Testing a trial state with one node for a quadratic-plus-quartic potential in five dimensions

(a) A particle in five dimensions has H = −∇² + V with V = r⁴ + 2r² (ħ²/2m = 1). E₀ < E₁ < … are its levels among radial states. Here ∇²ψ = ψ″ + 4ψ′/r, with weight r⁴. The state ψ = (r − 7/6)φ with φ = e^(−3r) has as many nodes as the eigenfunction of E₁, and mean energy C. Prove or refute the claim E₁ ≤ C.
(b) As in (a), with V = r⁴ + 9r² and ψ = (r − 11/12)φ.

Bounds are rounded outwards (lower ones down, upper ones up), and C is rounded towards E₁. Gaps and percentages come from the rounded numbers as printed.

(a) The variational principle covers the trial state only if it is orthogonal to the exact lowest state. Here ψ′/φ = 9/2 − 3r. Averaging over the normalized φ², ⟨rⁿ⁺¹⟩/⟨rⁿ⟩ = (n + 5)/6, so ⟨r⟩ = 5/6, ⟨r²⟩ = 5/6, ⟨r³⟩ = 35/36, ⟨r⁴⟩ = 35/27, ⟨r⁵⟩ = 35/18 and ⟨r⁶⟩ = 175/54. Then
  norm = ⟨r² − 7r/3 + 49/36⟩ = 5/6 − 35/18 + 49/36 = 1/4
  kinetic = ⟨9r² − 27r + 81/4⟩ = 15/2 − 45/2 + 81/4 = 21/4
  potential = ⟨r⁶ − 7r⁵/3 + 121r⁴/36 − 14r³/3 + 49r²/18⟩ = 175/54 − 245/54 + 4235/972 − 245/54 + 245/108 = 385/486
so C = (21/4 + 385/486)/(1/4) = 5873/243 > 24.16.

The harmonic potential V₀ = 25r²/4 has levels eₙ = (5/2)(4n + 5). Since
  V − V₀ + 289/64 = r⁴ − 17r²/4 + 289/64 = (r² − 17/8)² ≥ 0
min–max gives E₁ ≥ 45/2 − 289/64 = 1151/64.

A second Ritz value is always an upper bound. Take φ = e^(−5r²/4) and the orthogonal χ = (r² − 1)φ. Matrix elements are taken as (g, Hh) = ∫(g′h′ + Vgh). Averaging over the normalized φ², ⟨rⁿ⁺²⟩/⟨rⁿ⟩ = (n + 5)/5, so ⟨r²⟩ = 1, ⟨r⁴⟩ = 7/5, ⟨r⁶⟩ = 63/25 and ⟨r⁸⟩ = 693/125. Then
  (φ, Hφ) = ⟨r⁴ + 33r²/4⟩ = 7/5 + 33/4 = 193/20
  (φ, Hχ) = ⟨r⁶ + 29r⁴/4 − 53r²/4⟩ = 63/25 + 203/20 − 53/4 = −29/50
  (χ, Hχ) = ⟨r⁸ + 25r⁶/4 − 51r⁴/2 + 89r²/4⟩ = 693/125 + 63/4 − 357/10 + 89/4 = 1961/250
  ‖χ‖² = ⟨r⁴ − 2r² + 1⟩ = 7/5 − 2 + 1 = 2/5
The Ritz values solve (E − 193/20)(E − 1961/100) = 841/1000, so E₀ ≤ 1463/100 − √((249/50)² + 841/1000) < 9.57 and E₁ ≤ 1463/100 + √((249/50)² + 841/1000) < 19.70. That is less than C, so the claim is true here.

So 17.98 ≤ E₁ ≤ 19.70, a gap of 17% of the spacing E₁ − E₀ (10.1). Numerically (uncertified) E₁ ≈ 19.596. On the same scale the lower bound misses it by 16%, and the upper by 1.0%.

(b) Here ψ′/φ = 15/4 − 3r. Averaging over the normalized φ², ⟨rⁿ⁺¹⟩/⟨rⁿ⟩ = (n + 5)/6, so ⟨r⟩ = 5/6, ⟨r²⟩ = 5/6, ⟨r³⟩ = 35/36, ⟨r⁴⟩ = 35/27, ⟨r⁵⟩ = 35/18 and ⟨r⁶⟩ = 175/54. Then
  norm = ⟨r² − 11r/6 + 121/144⟩ = 5/6 − 55/36 + 121/144 = 7/48
  kinetic = ⟨9r² − 45r/2 + 225/16⟩ = 15/2 − 75/4 + 225/16 = 45/16
  potential = ⟨r⁶ − 11r⁵/6 + 1417r⁴/144 − 33r³/2 + 121r²/16⟩ = 175/54 − 385/108 + 49595/3888 − 385/24 + 605/96 = 20935/7776
so C = (45/16 + 20935/7776)/(7/48) = 6115/162 > 37.746.

Let ξ = P exp(−∫W dr) have one node. States that vanish at ξ's node form a subspace of codimension one, on which Barta's argument works on each side, so E₁ ≥ inf U with U = Hξ/ξ = V + div W − W² + (2WP′ − ∇²P)/P and div W = W′ + 4W/r. W is chosen to cancel the pole, and primes mean d/dr. Take P = r² − 3/4 and W = 10r/3. Then
  2WP′ − ∇²P = 40r²/3 − 10 = (40/3)(r² − 3/4)
  V + div W − W² = r⁴ − 19r²/9 + 50/3
  U = r⁴ − 19r²/9 + 30
  U − 231/8 = r⁴ − 19r²/9 + 9/8 = (r² − 19/18)² + 7/648 ≥ 0
so E₁ ≥ 231/8 = 28.875.

Take φ = e^(−7r²/4) and the orthogonal χ = (r² − 5/7)φ. Averaging over the normalized φ², ⟨rⁿ⁺²⟩/⟨rⁿ⟩ = (n + 5)/7, so ⟨r²⟩ = 5/7, ⟨r⁴⟩ = 5/7, ⟨r⁶⟩ = 45/49 and ⟨r⁸⟩ = 495/343. Then
  (φ, Hφ) = ⟨r⁴ + 85r²/4⟩ = 5/7 + 425/28 = 445/28
  (φ, Hχ) = ⟨r⁶ + 575r⁴/28 − 621r²/28⟩ = 45/49 + 2875/196 − 3105/196 = −25/98
  (χ, Hχ) = ⟨r⁸ + 555r⁶/28 − 4297r⁴/98 + 4869r²/196⟩ = 495/343 + 24975/1372 − 21485/686 + 24345/1372 = 85/14
  ‖χ‖² = ⟨r⁴ − 10r²/7 + 25/49⟩ = 5/7 − 50/49 + 25/49 = 10/49
The Ritz values solve (E − 445/28)(E − 119/4) = 125/392, so E₀ ≤ 639/28 − √((97/14)² + 125/392) < 15.870 and E₁ ≤ 639/28 + √((97/14)² + 125/392) < 29.773. That is less than C, so the claim is true here.

So 28.875 ≤ E₁ ≤ 29.773, a gap of 6.5% of the spacing E₁ − E₀ (13.9). Numerically (uncertified) E₁ ≈ 29.7513. On the same scale the lower bound misses it by 6.3%, and the upper by 0.16%.